Choosing N-representability conditions beyond P, Q and G: 8 electrons in 6 orbitals of the molecule CN=S with its C–N bond stretched to 1.65 Å

The molecule CH₃NS (SMILES CN=S), with its C–N bond stretched from 1.42 to 1.65 Å. Bond lengths in Å: N–S 1.55. We keep 8 electrons in 6 delocalized RHF/6-31G* orbitals, named by their main parts, and freeze the other 24. Filled in the mean field: 1 = σ(C–N) + sp(N), 2 = s(S), 3 = σ(C–N) − sp(N), 4 = π(N–S). Empty: 5 = π*(N–S), 6 = σ*(C–N).

H = Σ h_pq E_pq + ½ Σ (pq|rs)(E_pq E_rs − δ_qr E_ps), where E_pq = a_p†a_q + b_p†b_q, and a and b annihilate up and down electrons. Our bounds are for this finite model, defined by these rounded integrals, with h_pq = h_qp, (pq|rs) = (qp|rs) = (rs|pq) and all others zero. Repulsion integrals under 10 were replaced by their mean field. All energies are in millihartree.
h11 = −3757, h22 = −2971, h33 = −3464, h44 = −3141, h55 = −3091, h66 = −2686, h12 = −136, h13 = 101, h16 = 460, h23 = 15, h26 = 95, h36 = 334, h45 = −464
(11|11) = 651, (11|22) = 260, (11|33) = 559, (11|44) = 396, (11|55) = 458, (11|66) = 561, (22|22) = 525, (22|33) = 259, (22|44) = 362, (22|55) = 364, (22|66) = 230, (33|33) = 619, (33|44) = 408, (33|55) = 459, (33|66) = 496, (44|44) = 438, (44|55) = 443, (44|66) = 344, (55|55) = 484, (55|66) = 388, (66|66) = 606
(12|12) = 39, (13|13) = 99, (14|14) = 30, (15|15) = 55, (16|16) = 109, (24|24) = 42, (25|25) = 47, (34|34) = 17, (35|35) = 25, (36|36) = 85, (45|45) = 142, (56|56) = 16
(11|12) = 91, (11|16) = −112, (11|26) = −20, (11|36) = −28, (11|45) = 155, (22|12) = −66, (22|16) = −21, (22|26) = −16, (22|36) = −28, (22|45) = −89, (33|12) = 66, (33|13) = −59, (33|16) = −76, (33|23) = −15, (33|26) = −14, (33|36) = −79, (33|45) = 152, (44|13) = −21, (44|16) = −64, (44|26) = −16, (44|36) = −60, (44|45) = 38, (55|12) = 14, (55|13) = −35, (55|16) = −90, (55|26) = −22, (55|36) = −69, (55|45) = 78, (66|12) = 77, (66|13) = 60, (66|16) = −29, (66|23) = 12, (66|36) = 20, (66|45) = 124
(12|16) = −19, (12|45) = 59, (13|16) = 25, (13|23) = 22, (13|26) = 11, (13|36) = 38, (13|45) = −22, (14|15) = 33, (14|25) = 15, (14|35) = −13, (14|46) = −10, (14|56) = −16, (15|24) = 23, (15|34) = −13, (15|35) = −20, (15|46) = −14, (15|56) = −22, (16|26) = 25, (16|36) = 64, (16|45) = −52, (24|25) = −41, (26|36) = 17, (34|35) = 19, (36|45) = −29, (46|56) = 11

How cheaply can we bound the energy E of the lowest singlet to within 0.5? The variational 2-RDM (two-electron reduced density matrix) lower bound, or bootstrap, is a semidefinite program. Its unknowns are the one- and two-body moments (expectation values), and it minimizes ⟨H⟩ under conditions that the true state meets. The moments that it finds, the minimizer, need not be those of any state. They can be taken real, and averaged over spin rotations and the changes of orbitals' signs that leave H unchanged. We start with the sum rules ⟨N⟩ = 8, ⟨E_pq N⟩ = 8⟨E_pq⟩ and ⟨S²⟩ = 0, and with ⟨O†O⟩ ≥ 0 for every O that removes two electrons (the P condition), adds two (Q) or moves one (G). At each step we try further conditions, going on to larger ones, up to a limit, if none gains much. We shortlist them by their results, and from that list keep the cheapest that meets the target, or else the cheapest that gains at least three quarters as much as the best.

For orbital 1, say, α1 = a1†a1, β1 = b1†b1, α1′ = 1 − α1, n1 = E11, m1 = 2 − n1, S1 is its spin, and z1, s1 and d1 project on zero, single and double occupation. A configuration lists the number of electrons in each orbital. The upper bound comes from a trial state, here the lowest singlet eigenvector, at −15977.99. Its main configurations, with their weights rounded down, are 222200 92.1%, 222020 5.2%, 220202 0.50%, 121202 0.46%, 022202 0.35%, 122111 0.34%. Numbers are computed in floating point unless they are called proved. Proved bounds are rounded outwards. Unproved energies and gains can be off by 1 in their last digit, as we round them so that they add up. Working uses the printed numbers, an expectation value given without working uses the unrounded moments, and a 0 may be a small number rounded.

Step 1. P, Q and G give −15981.58, which leaves a gap of 3.59. We show a few of the moments, rounded, in units of 10⁻⁵. We mostly pick ones that differ a lot from the trial state's, or that a test below depends on.
moment | meaning | trial state | minimizer
d6 | σ*(C–N) doubly occupied | 1527 | 1795
m3n5 | holes in orbital 3 times electrons in π*(N–S) | 842 | 1824
n5n6 | electrons in π*(N–S) times electrons in σ*(C–N) | 967 | 2559
S3·S5 | spin correlation of orbital 3 and π*(N–S) | 13 | −157
E61² | a pair from orbital 1 to σ*(C–N) | −12341 | −14609
E41E65 | electrons from orbital 1 to π(N–S) and from π*(N–S) to σ*(C–N) | 3322 | 4676
E51E64 | electrons from orbital 1 to π*(N–S) and from π(N–S) to σ*(C–N) | 1598 | 4708
Against the trial state, the minimizer changes the terms of H that move no electrons by +3.9. Among the others, it saves most on moving a pair from orbital 1 to σ*(C–N) (−2.5), then two electrons from orbital 1 and π(N–S) to π*(N–S) and σ*(C–N) (−1.7), then a pair from orbital 1 to π*(N–S) (−1.2).
With K = n5 + n6 electrons excited, ⟨K(K − 1)⟩/⟨K⟩ would be 1 for double excitations alone. It is 1.05 in the trial state and 1.25 in the minimizer, whose excitations come in larger bunches.

To find the numbered tests, we scan thousands of simple inequalities at the minimizer, and pick a few that it breaks, favouring short ones with a large estimated gain. For contrast, we sometimes add one that it meets.

(1) An odd number of electrons in orbital 3 leaves a net spin. With Y = m3 − 1 and T = 2 S2 + S3, Y + 2Tz is odd, so its square is at least 1, and averaging over rotations gives 3Y² + 4T² ≥ 3.
⟨Y²⟩ = ⟨1 − m3 + 2 z3⟩ = 100000 − 2421 + 2(782) = 99143
⟨T²⟩ = ⟨3 s2 + ¾ s3 + 4 S2·S3⟩ = 3(96) + ¾(856) + 4(−55) = 710
⟨3Y² + 4T² − 3⟩ = 3(99143) + 4(710) − 300000 = 269, so it holds. The trial state gives 669.

Erdahl's T2 condition is ⟨O†O + OO†⟩ ≥ 0 for any sum O of products of a creator followed by two annihilators. The three-body terms cancel.
(2) This tests the amplitude for moving two electrons from orbital 1 and π*(N–S) to π(N–S) and σ*(C–N) with the T2 operators u = b6†a1a6, v = b6†a3a6 and w = b5†a4a6, writing (u,v) for ⟨u†v + vu†⟩.
(u,u) = ⟨α1α6β6′ + α1′α6′β6⟩ = ⟨½ n6 − d6 + ⅔ S1·S6⟩ = ½(4003) − 1795 + ⅔(−119) ≈ 127
(v,v) = ⟨α3α6β6′ + α3′α6′β6⟩ = ⟨½ n6 − d6 + ⅔ S3·S6⟩ = ½(4003) − 1795 + ⅔(−133) ≈ 118
(w,w) = ⟨α4β5′α6 + α4′β5α6′⟩ = ⟨½ n6 + ¼ m4n5 − ¼ m4n6 − ¼ n5n6 + ⅓ S4·S5 + ⅓ S4·S6 + ⅓ S5·S6⟩ = ½(4003) + ¼(23209) − ¼(1842) − ¼(2559) + ⅓(−211) + ⅓(107) + ⅓(−166) = 6613.5
(u,v) = ⟨a3†a1α6 − a3†a1β6⟩ = ⟨−⅙ E31n6 − ⅓ E61E36⟩ = −⅙(−3181) − ⅓(1863) ≈ −91
(u,w) = ⟨−a4†b6†b5a1⟩ = ⟨−⅓ E41E65 − ⅙ E61E45⟩ = −⅓(4676) − ⅙(−3358) = −999
(v,w) = ⟨−a4†b6†b5a3⟩ = ⟨−⅓ E43E65 − ⅙ E63E45⟩ = −⅓(3125) − ⅙(−2630) ≈ −603
For O = 5u + 4v + w, (O,O) = 25(127) + 16(118) + 6613.5 + 40(−91) + 10(−999) + 8(−603) = −6777.5, which is impossible. The trial state gives 2806.

T1 is like T2, but for products of three annihilators. T2′ extends T2 by letting each of its two squares add its own single annihilators, on any of the same orbitals, to O. Braces limit O to some orbitals. Three sets in braces give the orbitals for each of O's three factors.
A condition's cost is its number of Lagrange multipliers: one for an equation or inequality, and r(r + 1)/2 for each spin block with r rows, which makes 2034 for P, Q and G. Its least eigenvalue is that of its matrix at the current minimizer, in the moments' units, with a row for each distinct product of operators. Its gain is the rise in the bound when we add it and solve again.
To search for good orbitals for a type of condition, we estimate the gains of many choices, solve with up to three of the most promising, and list the best. Other candidates may just take the orbitals of a numbered test. In all we solve with 12 conditions, and list 6.
condition | cost | least eigenvalue | gain
(1) alone | 1 | – | 0.00
T2 on {5,6}†{6}{1,3,4} | 99 | −163 | 0.34
T2 on {1,3,6}†{6}{4,5} | 99 | −520 | 0.53
T1 on {1,2,3,6} | 220 | −153 | 0.60
T2′ on {1,6}†{1,6}{4,5} | 336 | −543 | 0.65
T1 on {4,6}{1,4,5}{1,3,4,5} | 396 | −275 | 0.75
We keep T1 on {1,2,3,6}, and the gap falls to 2.99.

Step 2. The unit is now 10⁻⁴.
moment | meaning | trial state | minimizer
d5 | π*(N–S) doubly occupied | 576 | 599
z4 | π(N–S) empty | 542 | 560
m4n6 | holes in π(N–S) times electrons in σ*(C–N) | 95 | 212
n5n6 | electrons in π*(N–S) times electrons in σ*(C–N) | 97 | 272
E61² | a pair from orbital 1 to σ*(C–N) | −1234 | −1407
⟨K(K − 1)⟩/⟨K⟩ is 1.28, against 1.05 in the trial state.

(3) This tests the amplitude for moving two electrons from orbital 1 and π*(N–S) to π(N–S) and σ*(C–N) with the T2 operators u = b4†a4a5, v = b4†a1a6 and w = b1†a4a6.
(u,u) = ⟨α4β4′α5 + α4′β4α5′⟩ = ⟨½ m4 − z4 + ⅔ S4·S5⟩ = 5
(v,v) = ⟨α1β4′α6 + α1′β4α6′⟩ = ⟨½ m1 − ¼ m1m4 − ¼ m1n6 + ¼ m4n6 + ⅓ S1·S4 + ⅓ S1·S6 + ⅓ S4·S6⟩ = 28
(w,w) = ⟨β1′α4α6 + β1α4′α6′⟩ = ⟨½ m4 − ¼ m1m4 + ¼ m1n6 − ¼ m4n6 + ⅓ S1·S4 + ⅓ S1·S6 + ⅓ S4·S6⟩ = 586
(u,v) = ⟨a1†a6†a5a4⟩ = ⟨⅙ E14E65 − ⅙ E64E15⟩ = 3
(u,w) = ⟨−a6†b4†b1a5⟩ = ⟨−⅓ E41E65 − ⅙ E61E45⟩ = −92
(v,w) = ⟨−a4†b4†b1a1⟩ = ⟨−½ E41²⟩ = −91
For O = 5u + 2v + w, (O,O) = 25(5) + 4(28) + 586 + 20(3) + 10(−92) + 4(−91) = −401, which is impossible. The trial state gives 116.

(4) The spin of orbital 1 can couple to π*(N–S) only while that holds one electron, and S1·S5 is −¾ in a singlet and ¼ in a triplet. So S1·S5 ≤ ¼ s5.
⟨¼ s5 − S1·S5⟩ = ¼(46) − 19 = −7.5, which is impossible. The trial state gives 7.2. Mixing in 7.5/14.7 ≈ 51% of the trial state would repair it, so alone it can close at most that much of the gap.

We solve with 16 conditions, and list 8.
condition | cost | least eigenvalue | gain
(4) alone | 1 | – | 0.06
(4) for every choice of orbitals | 30 | – | 0.06
T1 on {6}{4,5}{1,3,6} | 65 | −25 | 0.18
T2′ on {1,5} | 81 | −12 | 0.05
T2 on {1,4}†{1,4}{5,6} | 172 | −15 | 0.25
T1 on {1,4,5,6} | 220 | −17 | 0.11
T2′ on {4,5}†{1,6}{4,5} | 336 | −48 | 0.86
T1 on {4,6}{1,4,5}{1,3,4,5} | 396 | −27 | 0.50
We keep T2′ on {4,5}†{1,6}{4,5}, and the gap falls to 2.13.

Step 3.
moment | meaning | trial state | minimizer
m1m3 | holes in orbital 1 times holes in orbital 3 | 61 | 107
m4n6 | holes in π(N–S) times electrons in σ*(C–N) | 95 | 175
n5n6 | electrons in π*(N–S) times electrons in σ*(C–N) | 97 | 258
E43² | a pair from orbital 3 to π(N–S) | 120 | 41
E51E64 | electrons from orbital 1 to π*(N–S) and from π(N–S) to σ*(C–N) | 160 | 356
⟨K(K − 1)⟩/⟨K⟩ is 1.24, against 1.05 in the trial state.

(5) This tests the amplitude for moving a pair from orbital 1 to orbital 3 with the T2 operators u = b1†a3a4, v = b3†a1a4, w = b6†a4a6 and x = b4†a1a3.
(u,u) = ⟨β1′α3α4 + β1α3′α4′⟩ = ⟨½ m1 − ¼ m1m3 − ¼ m1m4 + ¼ m3m4 + ⅓ S1·S3 + ⅓ S1·S4 + ⅓ S3·S4⟩ = 49
(v,v) = ⟨α1β3′α4 + α1′β3α4′⟩ = ⟨½ m3 − ¼ m1m3 + ¼ m1m4 − ¼ m3m4 + ⅓ S1·S3 + ⅓ S1·S4 + ⅓ S3·S4⟩ = 70
(w,w) = ⟨α4α6β6′ + α4′α6′β6⟩ = ⟨½ n6 − d6 + ⅔ S4·S6⟩ = 38
(x,x) = ⟨α1α3β4′ + α1′α3′β4⟩ = ⟨½ m4 + ¼ m1m3 − ¼ m1m4 − ¼ m3m4 + ⅓ S1·S3 + ⅓ S1·S4 + ⅓ S3·S4⟩ = 542
(u,v) = ⟨−a3†b3†b1a1⟩ = ⟨−½ E31²⟩ = −55
(u,w) = ⟨a3†b6†b1a6⟩ = ⟨⅙ E31n6 + ⅓ E61E36⟩ = 11
(u,x) = ⟨a4†b4†b1a1⟩ = ⟨½ E41²⟩ = 90
(v,w) = ⟨a6†b3†b6a1⟩ = ⟨⅙ E31n6 + ⅓ E61E36⟩ = 11
(v,x) = ⟨−a4†b4†b3a3⟩ = ⟨−½ E43²⟩ = −21
(w,x) = 0
For O = 9u + 7v − 4w − x, (O,O) = 81(49) + 49(70) + 16(38) + 542 + 126(−55) − 72(11) − 18(90) − 56(11) − 14(−21) + 8(0) = −1115, which is impossible. The trial state gives 572. So alone it can close at most 1115/1687 ≈ 66% of the gap.

(6) An orbital that is empty or doubly occupied acts as a spin ½ (Anderson's pseudospin), which adding a pair flips. W = ¼[(n1 − 1)(n3 − 1) + (E13² + E31²)] is a product of the pseudospins of orbitals 1 and 3. It is ¼ or −¾ if neither is singly occupied, and otherwise 0. So W ≤ ¼(1 − s3).
⟨¼(1 − s3) − W⟩ = ⟨¼ m1 + ½ z3 − ¼ m1m3 − ½ E31²⟩ = ¼(214) + ½(64) − ¼(107) − ½(110) = 3.75, so it holds. The trial state gives 11.4.

Doublet or quartet limits O to that spin.
We solve with 20 conditions, and list 11.
condition | cost | least eigenvalue | gain
(5) alone | 1 | – | 0.05
(5) with any coefficients | 10 | −7.7 | 0.06
T1 on {1,3,4,6} | 220 | −2.2 | 0.03
T2 on {1,4,5,6}†{6}{1,3,4} | 378 | −5.4 | 0.12
T1 on {4,6}{1,4,5}{1,3,4,5} | 396 | −17 | 0.19
T1 on {1,4,5}{1,3,5,6}{3,4,5,6} | 796 | −26 | 0.30
T1 on {1,3,4,5,6} | 875 | −26 | 0.32
T2′ on {1,3,4,5,6}†{6}{1,3,4} | 940 | −7.5 | 0.19
quartet T2 on {1,2,3,4,5,6}†{1,4,5,6}{3,4,5,6} | 1830 | −35 | 1.41
T2 on {1,3,4,5,6}†{5,6}{1,3,4} | 2295 | −21 | 0.71
all of T1 | 2695 | −34 | 0.88
We keep quartet T2 on {1,2,3,4,5,6}†{1,4,5,6}{3,4,5,6}, and the gap falls to 0.72.

Step 4.
moment | meaning | trial state | minimizer
m1m2 | holes in orbital 1 times holes in s(S) | 5 | 20
m2n6 | holes in s(S) times electrons in σ*(C–N) | 18 | 40
n5n6 | electrons in π*(N–S) times electrons in σ*(C–N) | 97 | 141
E12E32 | electrons from s(S) to orbital 1 and from s(S) to orbital 3 | −10 | −13
E61E54 | electrons from orbital 1 to σ*(C–N) and from π(N–S) to π*(N–S) | 909 | 948
Against the trial state, the minimizer changes the terms of H that move no electrons by +0.98. Among the others, it saves most on moving two electrons from orbital 1 and π(N–S) to π*(N–S) and σ*(C–N) (−0.44), then a pair from s(S) to π*(N–S) (−0.41), then two electrons from orbital 3 and π(N–S) to π*(N–S) and σ*(C–N) (−0.37).

(7) This tests the amplitude for moving an electron from orbital 1 to orbital 3 with the T2 operators u = b2†a1a3, v = b1†a2a3, w = b2†a2a3 and x = b3†a2a3.
(u,u) = ⟨α1β2′α3 + α1′β2α3′⟩ = ⟨½ m2 − ¼ m1m2 + ¼ m1m3 − ¼ m2m3 + ⅓ S1·S2 + ⅓ S1·S3 + ⅓ S2·S3⟩ = 7
(v,v) = ⟨β1′α2α3 + β1α2′α3′⟩ = ⟨½ m1 − ¼ m1m2 − ¼ m1m3 + ¼ m2m3 + ⅓ S1·S2 + ⅓ S1·S3 + ⅓ S2·S3⟩ = 67
(w,w) = ⟨α2β2′α3 + α2′β2α3′⟩ = ⟨½ m2 − z2 + ⅔ S2·S3⟩ = 2
(x,x) = ⟨α2α3β3′ + α2′α3′β3⟩ = ⟨½ m3 − z3 + ⅔ S2·S3⟩ = 41
(u,v) = ⟨−a2†b2†b1a1⟩ = ⟨−½ E21²⟩ = −10
(u,w) = ⟨a2†a1β2′ − a2†a1α3′⟩ = ⟨½ m2E21 − ⅙ E21m3 − ⅙ E23E31⟩ = 1
(u,x) = ⟨−a1†b3†b2a2⟩ = ⟨−½ E12E32⟩ = 7
(v,w) = ⟨−b2†b1 + b2†b1α2′ + b2†b1α3′⟩ = ⟨−½ E21 + ½ m2E21 + ⅓ E21m3 − ⅙ E23E31⟩ = 9
(v,x) = ⟨−b3†b1 + b3†b1α2′ + b3†b1α3′⟩ = ⟨−½ E31 + ½ m3E31 + ⅓ E31m2 − ⅙ E32E21⟩ = 36
(w,x) = ⟨−b3†b2 + b3†b2α2′ + b3†b2α3′⟩ = ⟨−½ E32 + ½ m3E32 + ½ E32m2⟩ = 6
For O = 2u + v − w − x, (O,O) = 4(7) + 67 + 2 + 41 + 4(−10) − 4(1) − 4(7) − 2(9) − 2(36) + 2(6) = −12, which is impossible. The trial state gives 10.9.

We can ask that a few orbitals have a positive reduced density matrix, with only the electron numbers and spins that the other orbitals can complete. Its higher moments are new unknowns, shared with any other condition on those orbitals. A density matrix has a row for each allowed state. Higher moments are chosen to make the least eigenvalue as large as possible, even where kept conditions share them.
We solve with 12 conditions, and list 8.
condition | cost | least eigenvalue | gain
density matrix of {1,2,3} | 91 | −0.63 | 0.12
T2 on {1,2,3} | 423 | −3.3 | 0.04
T2′ on {1,2,3} | 606 | −4.7 | 0.06
T1 on {1,5,6}{3,4,6}{1,3,4,5} | 721 | −0.36 | 0.00
T2′ on {1,2,3,6}†{1,2,3}{1,2,6} | 2380 | −6.1 | 0.15
all of T1 | 2695 | −3.5 | 0.14
T2′ on {1,2,3,6} | 2928 | −7.3 | 0.19
quartet T2 | 4095 | −6.4 | 0.31
We keep quartet T2, and the gap falls to 0.41.

These four additions cost 6481, and meet the target. Leaving out each addition in turn would lose 0.00, 0.00, 0.00 and 0.31. So quartet T2 on {1,2,3,4,5,6}†{1,4,5,6}{3,4,5,6}, the costliest that the target can spare, could now be dropped, which would save 1830 and leave a gap of 0.41. For comparison, P, Q and G would leave 1.45 with all of T1 at a cost of 2695, or 0.07 with all of T2′ at a cost of 30201.

For the conditions that we kept, the Lagrange multipliers write H as a constant plus terms with nonnegative expectation values (a sum-of-squares certificate, too long to print). Rounding them and the trial state, checking in exact arithmetic and rounding the result outwards proves −15978.40 ≤ E ≤ −15977.99.
Evaluating the certificate in the trial state shows where the remaining gap is, rounded so as to add up: 0.03 in P, 0.06 in Q, 0.15 in G, 0.02 in T1 on {1,2,3,6} and 0.15 in quartet T2. The other conditions have under 0.01 each.